Contact forces on a line: energy bounds for ABCD with masses 6 : 1 : 4 : 4

Particles on a continuous line, at zero total momentum, have H = Σpᵢ²/2mᵢ − Σgᵢⱼ δ(xᵢ − xⱼ), with ħ = 1, masses m_A = 6, m_B = 1, m_C = 4 and m_D = 4, and couplings g_AB = 1, g_AC = 2, g_AD = 2, g_BC = 1, g_BD = 2 and g_CD = 1. Bound the bottom E of the spectrum of ABCD, and test its stability.

Bounds given as decimals are rounded outwards (lower ones down, upper ones up), and decimal values of ε down. Percentages come from the printed numbers.

Pairs. If the kinetic energy is shared out as Σaᵢⱼpᵢⱼ², with pᵢⱼ conjugate to xᵢ − xⱼ, each attractive pair contributes at least −g²/4a. With μ the reduced mass, the naive a = 1/(6μ) drops the pairs' overall motion, and Hall and Post's a = (mᵢ + mⱼ)/(2μΣm) does not. Their optimized version also mixes spectators' momenta into each pᵢⱼ (particles are numbered alphabetically). Percentages are gaps to the best upper bound, relative to its size.
The attractive pairs AB, AC, AD, BC, BD and CD get a = (7/36, 5/72, 5/72, 5/24, 5/24, 1/12) and E ≥ −9/7 − 72/5 − 72/5 − 6/5 − 24/5 − 3 = −1368/35 (108%), or a = (49/180, 5/36, 5/36, 5/24, 5/24, 2/15) and E ≥ −45/49 − 36/5 − 36/5 − 6/5 − 24/5 − 15/8 ≥ −23.20 (24%). With p₁₂ = (p₁ − p₂)/2 + (21/52)p₃ + (5/13)p₄, p₁₃ = (p₁ − p₃)/2 + (3/26)p₂ + (9/52)p₄, p₁₄ = (p₁ − p₄)/2 + (1/26)p₂ + (9/52)p₃, p₂₃ = (p₂ − p₃)/2 − (39/110)p₁ − (71/220)p₄, p₂₄ = (p₂ − p₄)/2 − (39/106)p₁ − (75/212)p₃ and p₃₄ = (p₃ − p₄)/2 − (2/35)p₂, the shares can be a = (0.1617, 0.1633, 0.1601, 0.1652, 0.3216, 0.09134), rounded down, and E ≥ −21.28 (13%).

Orderings. Cut space into the orderings of the particles, and split each contact's g into shares y and y′ for the two orderings that meet there. In one ordering, give the particles numbers u that step up by y from left to right. Completing the squares |∂ᵢΨ + 2mᵢuᵢΨ|², with Σmu shifted to 0, absorbs those shares and leaves the energy ε = −2[Σmu² − (Σmu)²/Σm], so E ≥ min ε. One choice is y = g/2. Another is Barta's, 2mᵢuᵢ = −∂ᵢ ln ψ for ψ = exp(−Σκᵢⱼ|xᵢ − xⱼ|) with κ = μg, and then ε is ψ's local energy. Mirror images are counted together.
Here κ = 6/7 (AB), 24/5 (AC), 24/5 (AD), 4/5 (BC), 8/5 (BD) and 2 (CD).
ordering | ε for y = g/2 | 2mu from ψ | its ε
ABCD | −59/5 | −366/35, −54/35, 18/5, 42/5 | −726/35
ABDC | −337/15 | −366/35, −54/35, 22/5, 38/5 | −698/35
ACBD | −457/15 | −366/35, 2, 2/35, 42/5 | −18.44
ACDB | −53/3 | −366/35, 2, 26/5, 114/35 | −18.30
ADBC | −478/15 | −366/35, 6/5, 58/35, 38/5 | −626/35
ADCB | −74/5 | −366/35, 6/5, 6, 114/35 | −19.10
BACD | −217/15 | −114/35, −306/35, 18/5, 42/5 | −774/35
BADC | −217/15 | −114/35, −306/35, 22/5, 38/5 | −746/35
BCAD | −101/5 | −114/35, −6, 6/7, 42/5 | −654/35
BDAC | −352/15 | −114/35, −26/5, 6/7, 38/5 | −15.97
CABD | −77/3 | −38/5, −6/7, 2/35, 42/5 | −16.11
CBAD | −247/15 | −38/5, −58/35, 6/7, 42/5 | −17.48
Halving is limited by ADBC, where u = (0, 1, 2, 5/2) and E ≥ −2[33 − 16²/15] = −478/15 (70%). Barta's choice is limited by BACD, and gives E ≥ −774/35 (18%).

Best shares. Maximizing min ε, with y + y′ ≥ g at each contact, is a convex problem, whose solution is rounded here. The last column compares its multipliers with the orderings' probabilities in the best one-term trial state shown below, each rounded so that they add up to 1.
ordering | y | ε | probability
ABCD | 0.198, 1.066, 0.58 | −18.80 | 0.034 / 0.032
ABDC | 0.14, 1.225, 0.42 | −18.80 | 0.036 / 0.035
ACBD | 1.046, −0.066, 0.977 | −18.81 | 0.043 / 0.045
ACDB | 1.088, 0.453, 1.023 | −18.81 | 0.112 / 0.116
ADBC | 0.978, 0.775, 0.121 | −18.80 | 0.044 / 0.045
ADCB | 1.054, 0.547, 0.879 | −18.82 | 0.108 / 0.106
BACD | 0.802, 1.102, 0.543 | −18.82 | 0.116 / 0.101
BADC | 0.86, 1.144, 0.457 | −18.80 | 0.121 / 0.112
BCAD | 0.755, 0.898, 0.946 | −18.80 | 0.136 / 0.131
BDAC | 0.964, 0.856, 0.912 | −18.81 | 0.143 / 0.159
CABD | 0.954, 0.171, 1.036 | −18.81 | 0.054 / 0.062
CBAD | 0.245, 0.829, 1.022 | −18.82 | 0.053 / 0.056
So E ≥ −18.82, and with six decimals in y, E ≥ −18.804 (0.14%, 0.09 s).

Upper bounds. The state exp(−Σ c × gap between neighbours) is continuous if each rate c depends only on the two groups that the gap separates, and an ordering then has weight Π1/c, as does its mirror image.
Barta's ψ has c = 366/35 (A|BCD), 114/35 (B|ACD), 38/5 (C|ABD), 42/5 (D|ABC), 12 (AB|CD), 296/35 (AC|BD) and 324/35 (AD|BC), and the weighted mean of its unrounded ε gives E ≤ −18.72. A sum of six such terms gives −18.777 (7.9 s).

Result. The same method bounds the fragments, whose energies are the break-up thresholds. For the whole cluster, −18.804 ≤ E ≤ −18.777. The thresholds obey E(ACD) ≥ −13.289, E(ABD) ≥ −8.154, E(BD) + E(AC) ≥ −6.400 and E(ABC) ≥ −6.354, and the rest are no lower than the last, so ABCD is stable by at least 5.4.